56 electrons in a two-dimensional parabolic dot

N = 56 electrons have H = Σ½(pᵢ² + rᵢ²) + ΣV(rᵢⱼ) on ℝ², in oscillator units, with V = 0.25/r for each of 1540 pair distances r. The ratio of the oscillator length to the effective Bohr radius is thus 0.25. E is the ground-state energy.

Bounds are rounded outwards (lower ones down, upper ones up), and the constants in the tangent bound in the safe direction. Gaps come from the printed numbers.

Filling shells gives 2 × 1 + 4 × 2 + 6 × 3 + 8 × 4 + 10 × 5 + 12 × 6 + 14 × 7 = 280 for V = 0, of which 279 is internal. Keeping fractions x of the internal kinetic energy and y of the trap leaves 279√(xy).

Tangent: convexity in r² gives 1/r ≥ 3/(2 × 3.5) − r²/(2 × 3.5³). Over 1540 pairs that uses 56 × 0.25/3.5³ ≤ 0.32654 of the trap, so E ≥ 1 + 279√0.67346 + 577.5/3.5, at least 394.96.

Pairs: give them 0.02 of the kinetic energy and 0.34 of the trap, as 0.04p²/56 + 0.34r²/112 + 0.25/r each. Its levels are certified to be at least 0.1111 if even and 0.1112 if odd, and the Young diagram [2²⁸] allows the most even pairs, (1540 − 728)/2 = 406. So E ≥ 1 + 279√(0.98 × 0.66) + 406 × 0.1111 + 1134 × 0.1112 ≥ 396.59. Giving them everything, as Hall and Post do, yields 295.07.

Onsager: centre a countercharge 56 on the centre of mass, ρ = 0, with surface density ∝ √(4.35² − ρ²). In the plane its potential is at least 42π(1 − ρ²/37.845)/4.35, and its self-energy is 940.8π/4.35. Spreading each electron on a sphere of radius 4.35/√168 costs at most √168/4.35. As field energy is positive, ΣV + 0.40075 × ½Σρᵢ² ≥ 0.25 × (1019.176 − 166.860) up to rounding, so E ≥ 1 + 279√0.59925 + 213.079, at least 430.05.

From above, take the closed-shell determinant at internal frequency Ω. By relative quanta q, with 1/r in units of √(πΩ/2):
q | pairs | ⟨1/r⟩ | product
0 | 69643/1024 | 1 | 68.011
1 | 72933/256 | 1/2 | 142.447
2 | 54915/512 | 1/2 | 53.628
3 | 81417/256 | 3/8 | 119.263
4 | 101045/1024 | 3/8 | 37.004
5 | 32949/128 | 5/16 | 80.442
6 | 18277/256 | 5/16 | 22.311
7 | 21357/128 | 35/128 | 45.623
8 | 42021/1024 | 35/128 | 11.221
9 | 21105/256 | 63/256 | 20.288
10 | 8547/512 | 63/256 | 4.108
11 | 6237/256 | 231/1024 | 5.496
12 | 3003/1024 | 231/1024 | 0.662
The sum is 610.504, so the energy is 1 + 139.5(Ω + 1/Ω) + 191.288√Ω, and Ω = 0.75 gives E ≤ 457.29.

Relative to the shift 457.29 − 280, the gaps are 35% for the tangent, 34% for pairs and 15% for Onsager, so 430.05 ≤ E ≤ 457.29.

For other N:
N | free | tangent point | tangent bound | radius | Onsager | Ω | upper
28 | 100 | 2.95 | 133.48 | 3.75 | 139.85 | 0.79 | 151.12
55 | 273 | 3.5 | 384.28 | 4.35 | 417.98 | 0.75 | 444.61
57 | 288 | 3.55 | 406.51 | 4.4 | 443.01 | 0.75 | 470.87
112 | 792 | 4.25 | 1179.91 | 5.2 | 1331.16 | 0.71 | 1396.08